Choosing moments to bound the energy of a C₁₂H₁₂ hydrocarbon with one octagon in the Hubbard model

The molecule is C₁₂H₁₂, with the SMILES C=CC1=CC=CC(C=C)=CC=C1. Its 12 carbons, numbered in that order, have one π orbital each, and the 12 bonds are 1–2–…–9, 10–11–12, 3–12 and 7–10. The Hamiltonian is H = −t Σ hᵢⱼ + U Σ nᵢ↑nᵢ↓, where hᵢⱼ = Σσ (c†ᵢσ cⱼσ + h.c.) hops along a bond. Here t = 1 and U = 2, so energies are in units of t.

E₀ is the lowest energy of this finite lattice model with 12 π electrons. Which of 11 families of constraints raise a lower bound on it most?

Bounds are rounded outwards (lower ones down, upper ones up), and in the table of candidates, shares between 1.5% and 2% are rounded down. Unless stated otherwise, gaps and percentages come from the printed numbers.

The Hückel levels are ±2.175, ±1.848, ±1.414, ±1.126, ±0.765 and 0 (twice), so 12 free electrons leave an open shell, with two in the two orbitals at 0, at a total of −14.66. With the interaction, the best determinant found, which breaks spin symmetry with |n↑ − n↓| up to 0.52, gives E₀ ≤ −9.1280, and a Lanczos vector of spin 0 over 853,776 determinants gives E₀ ≤ −9.8694. Their difference, 0.7414, serves as the correlation energy.

A ground state makes the matrix ⟨A†B⟩ positive semidefinite for A, B in any list of operators, and has ⟨A†(Σnᵢ − 12)⟩ = 0, so the least ⟨H⟩ under these conditions is a lower bound. The first list has 1, cᵢσ, nᵢ, nᵢ↑nᵢ↓, cᵢ↑cᵢ↓, the spins Sᵢ and their adjoints. Averaging over spin rotations, particle–hole conjugation and the four permutations of the atoms that preserve H leaves 112 unknown moments, and the bound is −14.6575, which up to rounding is no better than dropping the interaction. No state has the optimal moments found. They make atom 2 empty, single and double with probabilities p₀ = 0.000, p₁ = 1.000 and p₂ = 0.000, for which Cauchy–Schwarz limits √(⟨h₁₂⟩² + ⟨h₂₃⟩²) to √(8p₁)(√p₀ + √p₂) = 0.00, yet they have √(1.721² + 0.933²) = 1.96.

At atom 3 the equations of motion are
  [c₃↑, H] = −c₂↑ − c₄↑ − c₁₂↑ + 2n₃↓c₃↑,
  [n₃↓c₃↑, H] = 2n₃↓c₃↑ − (n₃↓c₂↑ − S⁻₃c₂↓ + c†₂↓c₃↑c₃↓) − (n₃↓c₄↑ − S⁻₃c₄↓ + c†₄↓c₃↑c₃↓) − (n₃↓c₁₂↑ − S⁻₃c₁₂↓ + c†₁₂↓c₃↑c₃↓).
They suggest some of these 11 candidates, each taken together with adjoints, spin-rotated images and i ↔ j:
- Hubbard operators: nᵢ↓cᵢ↑ on the 12 atoms
- bond hops: c†ᵢσ cⱼσ′ on the 12 bonds
- bond pairs: cᵢσ cⱼσ′ on the 12 bonds
- spin-dressed electrons: Sᶻᵢcⱼ↑ + S⁻ᵢcⱼ↓ on the 12 bonds
- charge-dressed electrons: nᵢcⱼ↑ on the 12 bonds
- pair-dressed holes: c†ⱼ↓cᵢ↑cᵢ↓ on the 12 bonds
- spin-3/2 operators: S⁺ᵢcⱼ↓ on the 12 bonds
- electron triples: cᵢ↑cᵢ↓cⱼ↑ on the 12 bonds
- distant charge dressings: nᵢcₖ↑ on the 14 pairs i, k two bonds apart
- distant hops: c†ᵢσ cₖσ′ on the 14 pairs i, k two bonds apart
- three-site operators: the spin-½ parts of c†cc, one factor per atom, on the 14 connected triples

Each round tries every candidate left. The table gives the share of the remaining gap that it closes, and the best is kept. A row ends when its family is kept. We stop after six rounds. Figures for sets whose bounds aren't printed use unrounded values.

candidate | round 1 | round 2 | round 3 | round 4 | round 5 | round 6
Hubbard operators | 85%
bond hops | 76% | 0.2% | 8% | 4% | 1% | 1.6%
bond pairs | 44% | 0% | 0% | 4% | 3% | 1%
spin-dressed electrons | 0% | 57%
charge-dressed electrons | 55% | 12% | 6% | 19%
pair-dressed holes | 49% | 7% | 4% | 12% | 15%
spin-3/2 operators | 0% | 0% | 15% | 0% | 0% | 0%
electron triples | 0% | 0% | 0% | 1.7% | 0.3% | 0%
distant charge dressings | 0% | 9% | 1.6% | 7% | 8% | 7%
distant hops | 0% | 0% | 6% | 0.3% | 0% | 0%
three-site operators | 0% | 11% | 35%

round | added | moments | largest block | seconds for the kept set | E₀ ≥ | gap/correlation energy
1 | Hubbard operators | 142 | 10 | 0.07 | −10.5851 | 97%
2 | spin-dressed electrons | 243 | 18 | 0.1 | −10.1737 | 41%
3 | three-site operators | 988 | 42 | 1.8 | −10.0683 | 27%
4 | charge-dressed electrons | 1303 | 50 | 3.7 | −10.0308 | 22%
5 | pair-dressed holes | 1674 | 58 | 6.7 | −10.0059 | 18%
6 | distant charge dressings | 2155 | 66 | 8.6 | −9.9960 | 17%

The spin-dressed electrons work together with the Hubbard operators: they raise the bound by under 0.001 in round 1, but by 0.4114 in round 2. Once the Hubbard operators are in, the gain from bond hops falls from 3.657 to 0.001. Leaving one family out of the final set multiplies its gap by 1.32 (Hubbard operators), 2.3 (spin-dressed electrons), 1.67 (three-site operators), 1.31 (charge-dressed electrons), 1.17 (pair-dressed holes) and 1.08 (distant charge dressings).

Here are some uncertified moments of the optima found, beside the symmetry-averaged trial state's. Spin correlations are left out where the energy needn't fix them yet.

moment | round 1 | round 2 | round 6 | trial state
⟨n₁↑n₁↓⟩ | 0.112 | 0.127 | 0.136 | 0.138
⟨n₂↑n₂↓⟩ | 0.154 | 0.161 | 0.166 | 0.166
⟨n₃↑n₃↓⟩ | 0.151 | 0.166 | 0.174 | 0.178
⟨n₄↑n₄↓⟩ | 0.125 | 0.142 | 0.150 | 0.156
⟨n₅↑n₅↓⟩ | 0.140 | 0.151 | 0.156 | 0.162
⟨h₁₂⟩ | 1.543 | 1.552 | 1.572 | 1.591
⟨h₂₃⟩ | 0.929 | 0.911 | 0.881 | 0.857
⟨h₃₄⟩ | 1.026 | 1.026 | 1.035 | 1.032
⟨h₄₅⟩ | 1.192 | 1.173 | 1.169 | 1.167
⟨S₁·S₂⟩ | – | −0.425 | −0.420 | −0.426
⟨S₂·S₃⟩ | – | −0.176 | −0.129 | −0.120
⟨S₃·S₄⟩ | – | −0.264 | −0.220 | −0.213
⟨S₄·S₅⟩ | – | −0.322 | −0.274 | −0.268

The mean occupations per one-electron orbital, each rounded on its own, are:

level | round 1 | round 2 | round 6 | trial state
−2.175 | 1.975 | 1.952 | 1.952 | 1.956
−1.848 | 1.965 | 1.953 | 1.953 | 1.950
−1.414 | 1.943 | 1.935 | 1.937 | 1.930
−1.126 | 1.914 | 1.915 | 1.911 | 1.909
−0.765 | 1.837 | 1.886 | 1.887 | 1.877
0.000 | 1.000 | 1.000 | 1.000 | 1.000
0.765 | 0.163 | 0.114 | 0.113 | 0.123
1.126 | 0.086 | 0.085 | 0.089 | 0.091
1.414 | 0.057 | 0.065 | 0.063 | 0.070
1.848 | 0.035 | 0.047 | 0.047 | 0.050
2.175 | 0.025 | 0.048 | 0.048 | 0.044

With the multipliers checked in interval arithmetic, the families kept give −9.9960 ≤ E₀ ≤ −9.8694. For other values of U, here is the bracket with the first list and Hubbard operators, and the share of it that one more family closes.

U | 1 | 4 | 8 | 16
E₀ ≤ | −12.015 | −6.860 | −3.955 | −2.063
E₀ ≥ | −12.398 | −7.985 | −5.129 | −2.861
bond hops | 0% | 2% | 2% | 1%
bond pairs | 0% | 0% | 0% | 0%
spin-dressed electrons | 58% | 55% | 55% | 58%
charge-dressed electrons | 9% | 16% | 19% | 17%
pair-dressed holes | 6% | 7% | 5% | 2%
spin-3/2 operators | 0% | 0% | 0% | 0%
electron triples | 0% | 0% | 0% | 0%
distant charge dressings | 15% | 4% | 1% | 0.1%
distant hops | 0% | 0% | 0% | 0%
three-site operators | 8% | 14% | 12% | 6%